Positive kernels for the spin-1 chain with Heisenberg couplings (1/3)^(r − 1) and short-range Heisenberg bonds

Each site n ∈ ℤ has a spin Sₙ of length 1 (ħ = 1), and

H = Σₙ Σᵣ J(r) Sₙ·Sₙ₊ᵣ + Σₙ [0.5 Sₙ·Sₙ₊₁],

with J(r) = (1/3)^(r − 1) for every r ≥ 1. Bound the ground-state energy per site, e, with no cut-off on the range.

Bounds are rounded outwards (lower ones down, upper ones up), and each term of a lower bound, such as the self-energy, is rounded down. Gaps and percentages come from the printed numbers.

For a block of ℓ adjacent spins with total spin T, let Q(ℓ) = T² ≥ 0. Summed over positions, it holds each pair at distance r < ℓ with weight 2(ℓ − r), and each Sₙ² with weight ℓ. Since J = 1, 1/3, 1/9, 1/27, 1/81, 1/243, … is convex, the numbers a(ℓ) = [J(ℓ − 1) − 2J(ℓ) + J(ℓ + 1)]/2 are positive: a(4) = 2/81, a(5) = 2/243, a(6) = 2/729, a(7) = 2/2187, …. Per site, the sum of a(ℓ)Q(ℓ) over ℓ ≥ 4 is ½G(0) Sₙ² + Σᵣ G(r) Sₙ·Sₙ₊ᵣ, where G equals J for r ≥ 3 and continues inwards along a straight line, G(2) = 5/27, G(1) = 7/27 and G(0) = 1/3. G is called a positive kernel because this operator is nonnegative.

Taking that operator out of H leaves J − G = 20/27 at r = 1 and 4/27 at r = 2, the short-range terms, and the self-energy −(1/6) Sₙ² = −1/3. Apart from that constant, this is the sum of the translates of

K = (67/108) (S₁·S₂ + S₂·S₃) + (4/27) S₁·S₃,

and so at least K's lowest level per site. The sectors of K begin at −25/18 ≈ −1.389 for total spin 0 (1 multiplet), −185/108 ≈ −1.7130 for 1 (3), −17/36 ≈ −0.472 for 2 (2) and 25/18 ≈ 1.389 for 3 (1). So e ≥ −1.713 − 0.3334 = −2.0464.

A matrix-product state of bond dimension 24, with blocks of over 49 spins bounded piecewise by Cauchy–Schwarz, gives e ≤ −1.910. It has ⟨Q(4)⟩ = 1.43, ⟨Q(5)⟩ = 1.68, ⟨Q(6)⟩ = 1.51, ⟨Q(7)⟩ = 1.63 and ⟨Q(12)⟩ = 1.58. Its Σ a(ℓ)⟨Q(ℓ)⟩ over 4 ≤ ℓ ≤ 49 is 0.0555, which is 41% of the gap from −1.910 down to −2.0464.

Using only blocks with ℓ ≥ 6 gives G(0), …, G(4) ≈ 0.0535, 0.0453, 0.0370, 0.0288, 0.02058, so J − G ≈ 0.9547, 0.2963, 0.0823, 0.0165. Sharing each remaining term unevenly among its copies on five spins gives

K = 0.25 S₁·S₂ + 0.47735 S₂·S₃ + 0.47735 S₃·S₄ + 0.25 S₄·S₅ + 0.1 S₁·S₃ + 0.0963 S₂·S₄ + 0.1 S₃·S₅ + 0.04115 S₁·S₄ + 0.04115 S₂·S₅ + 0.0165 S₁·S₅.

The lowest sectors of K begin at −1.832 for total spin 0, −1.89392 for 1, −1.515 for 2 and −0.995 for 3. So e ≥ −1.8940 − 0.0535 (self-energy) − 0.0002 (rounding of the couplings) = −1.9477.

Below, couplings that fit in a cluster are bounded by minimizing over density matrices with equal left and right marginals. The longer ones are each set to their least value, −2 J(r), or absorbed in a kernel that equals J at those distances. It is the straight line, or an optimized one that may hold any squares of weighted sums of 25 adjacent spins. A gap is the distance to −1.910 as a fraction of |e| ≈ 1.910.

spins | ΣJ beyond the cluster | bond by bond | gap | straight line | gap | optimized | gap | its time
3 | 0.17 | −2.25001 | 18% | −2.0463 | 7.1% | −2.02501 | 6.0% | 0.05 s
4 | 0.056 | −2.195 | 15% | −2.0463 | 7.1% | −2.02501 | 6.0% | 0.07 s
5 | 0.019 | −1.970 | 3.1% | −1.947 | 1.9% | −1.944 | 1.8% | 0.1 s
6 | 0.0062 | −1.963 | 2.8% | −1.947 | 1.9% | −1.944 | 1.8% | 0.2 s
7 | 0.0021 | −1.926 | 0.84% | −1.923 | 0.68% | −1.923 | 0.68% | 3 s

Altogether −1.923 ≤ e ≤ −1.910. The lower bound comes from the table's optimized entry for seven spins, by a separate certificate that is not printed. On seven spins the optimized kernel leaves a gap of 0.013, 1.2 times smaller than the 0.016 from bounding far bonds one by one. The kernels there, and the uncertified means of Sₙ·Sₙ₊ᵣ, are:

r | J | straight-line G | optimized G | mean with the optimized G | in the trial state
0 | – | 0.0078 | 0.0088 | – | –
1 | 1.0 | 0.0069 | 0.0082 | −1.412 | −1.396
2 | 0.33 | 0.0059 | 0.0072 | 0.744 | 0.676
3 | 0.11 | 0.0050 | 0.0061 | −0.591 | −0.449
4 | 0.037 | 0.0041 | 0.0049 | 0.519 | 0.292
5 | 0.012 | 0.0032 | 0.0037 | −0.591 | −0.206
6 | 0.0041 | 0.0023 | 0.0025 | 0.744 | 0.143